Local energies for the transverse-field Ising model on an open chain of five sites

The bonds ⟨ij⟩ are 1–2, 2–3, 3–4, 4–5. With Pauli matrices, H = Σ J ZᵢZⱼ − Σ h Xᵢ. Enclose the lowest eigenvalue E₀ for
  (a) J = −1; h = 3
  (b) J = 1; h = 1

Bounds are rounded outwards (lower ones down, upper ones up). Percentages come from the rounded numbers as printed.

(a) No off-diagonal element is positive, so by Perron–Frobenius some ground state is nonnegative and has every symmetry. Up to the site permutation (1 5)(2 4), and flipping all spins, the amplitudes (with their weights) are ψ₁ on ↑↑↑↑↑ (2), ψ₂ on ↓↑↑↑↑ (4), ψ₃ on ↑↓↑↑↑ (4), ψ₄ on ↑↑↓↑↑ (2), ψ₅ on ↓↓↑↑↑ (4), ψ₆ on ↓↑↓↑↑ (4), ψ₇ on ↓↑↑↓↑ (4), ψ₈ on ↓↑↑↑↓ (2), ψ₉ on ↑↓↓↑↑ (4), ψ₁₀ on ↑↓↑↓↑ (2). The weight w counts the configurations that share an amplitude. H is symmetric for the squared norm Σ wψ², and ⟨H⟩ = Σ wψ(Hψ)/Σ wψ². On the amplitudes, H acts as
  (Hψ)₁ = −4ψ₁ − 6ψ₂ − 6ψ₃ − 3ψ₄
  (Hψ)₂ = −3ψ₁ − 2ψ₂ − 3ψ₅ − 3ψ₆ − 3ψ₇ − 3ψ₈
  (Hψ)₃ = −3ψ₁ − 3ψ₅ − 3ψ₇ − 3ψ₉ − 3ψ₁₀
  (Hψ)₄ = −3ψ₁ − 6ψ₆ − 6ψ₉
  (Hψ)₅ = −3ψ₂ − 3ψ₃ − 5ψ₅ − 3ψ₆ − 3ψ₉
  (Hψ)₆ = −3ψ₂ − 3ψ₄ − 3ψ₅ + 2ψ₆ − 3ψ₇ − 3ψ₁₀
  (Hψ)₇ = −3ψ₂ − 3ψ₃ − 3ψ₆ − ψ₇ − 3ψ₉
  (Hψ)₈ = −6ψ₂ − 6ψ₉ − 3ψ₁₀
  (Hψ)₉ = −3ψ₃ − 3ψ₄ − 3ψ₅ − 3ψ₇ − 3ψ₈
  (Hψ)₁₀ = −6ψ₃ − 6ψ₆ − 3ψ₈ + 4ψ₁₀
The row sums are −19, −17, −15, −15, −17, −13, −13, −15, −15, −11, so E₀ ≥ −19 (Gershgorin).

For any positive ψ, the lowest level is a weighted average of the entry-by-entry ratios Hψ/ψ, as the overlap of ψ with that nonnegative ground state shows. So the least ratio is a lower bound (Barta), while ⟨H⟩ is an upper bound. ψ = (5, 4, 4, 4, 4, 3, 3, 4, 4, 3) gives Hψ = (−80, −65, −57, −57, −65, −48, −48, −57, −57, −42), with ratios −16, −16.25, −14.25, −14.25, −16.25, −16, −16, −14.25, −14.25, −14. The least gives E₀ ≥ −65/4 = −16.25, and ⟨H⟩ = (−800 − 1040 − 912 − 456 − 1040 − 576 − 576 − 456 − 912 − 252)/(50 + 64 + 64 + 32 + 64 + 36 + 36 + 32 + 64 + 18) = −351/23 ≤ −15.2608.

ψ = (18, 15, 13, 13, 15, 11, 11, 13, 13, 10) gives Hψ = (−279, −234, −201, −198, −231, −170, −167, −198, −195, −143), with ratios of about −15.5, −15.6, −15.46, −15.23, −15.4, −15.45, −15.18, −15.23, −15, −14.3. The least gives E₀ ≥ −78/5 = −15.6, and ⟨H⟩ = (−10044 − 14040 − 10452 − 5148 − 13860 − 7480 − 7348 − 5148 − 10140 − 2860)/(648 + 900 + 676 + 338 + 900 + 484 + 484 + 338 + 676 + 200) ≤ −15.3295.

Hence −15.6 ≤ E₀ ≤ −15.3295, a gap of 2.4% of the trial energy's depth below the best unsymmetrized configuration (at −4). Numerically (uncertified) E₀ ≈ −15.3345, so the lower bound has 98% of the slack.

(b) Now
  (Hψ)₁ = 4ψ₁ − 2ψ₂ − 2ψ₃ − ψ₄
  (Hψ)₂ = −ψ₁ + 2ψ₂ − ψ₅ − ψ₆ − ψ₇ − ψ₈
  (Hψ)₃ = −ψ₁ − ψ₅ − ψ₇ − ψ₉ − ψ₁₀
  (Hψ)₄ = −ψ₁ − 2ψ₆ − 2ψ₉
  (Hψ)₅ = −ψ₂ − ψ₃ + ψ₅ − ψ₆ − ψ₉
  (Hψ)₆ = −ψ₂ − ψ₄ − ψ₅ − 2ψ₆ − ψ₇ − ψ₁₀
  (Hψ)₇ = −ψ₂ − ψ₃ − ψ₆ − 3ψ₇ − ψ₉
  (Hψ)₈ = −2ψ₂ − 2ψ₉ − ψ₁₀
  (Hψ)₉ = −ψ₃ − ψ₄ − ψ₅ − ψ₇ − ψ₈
  (Hψ)₁₀ = −2ψ₃ − 2ψ₆ − ψ₈ − 4ψ₁₀
The row sums are −1, −3, −5, −5, −3, −7, −7, −5, −5, −9, so E₀ ≥ −9.

ψ = (1, 2, 2, 2, 2, 3, 3, 2, 2, 5) gives Hψ = (−6, −7, −13, −11, −7, −20, −18, −13, −11, −32), with ratios of about −6, −3.5, −6.5, −5.5, −3.5, −6.67, −6, −6.5, −5.5, −6.4. The least gives E₀ ≥ −20/3 ≥ −6.6667, and ⟨H⟩ = (−12 − 56 − 104 − 44 − 56 − 240 − 216 − 52 − 88 − 320)/(2 + 16 + 16 + 8 + 16 + 36 + 36 + 8 + 16 + 50) = −99/17 ≤ −5.8235.

ψ = (3, 4, 6, 5, 4, 9, 8, 6, 5, 17) gives Hψ = (−13, −22, −37, −31, −20, −56, −48, −35, −29, −104), with ratios of about −4.33, −5.5, −6.17, −6.2, −5, −6.22, −6, −5.83, −5.8, −6.12. The least gives E₀ ≥ −56/9 ≥ −6.2223, and ⟨H⟩ = (−78 − 352 − 888 − 310 − 320 − 2016 − 1536 − 420 − 580 − 3536)/(18 + 64 + 144 + 50 + 64 + 324 + 256 + 72 + 100 + 578) = −5018/835 ≤ −6.0095.

Hence −6.2223 ≤ E₀ ≤ −6.0095, a gap of 11% of the trial energy's depth below the best unsymmetrized configuration (at −4). Numerically E₀ ≈ −6.0267, so the lower bound has 92% of the slack.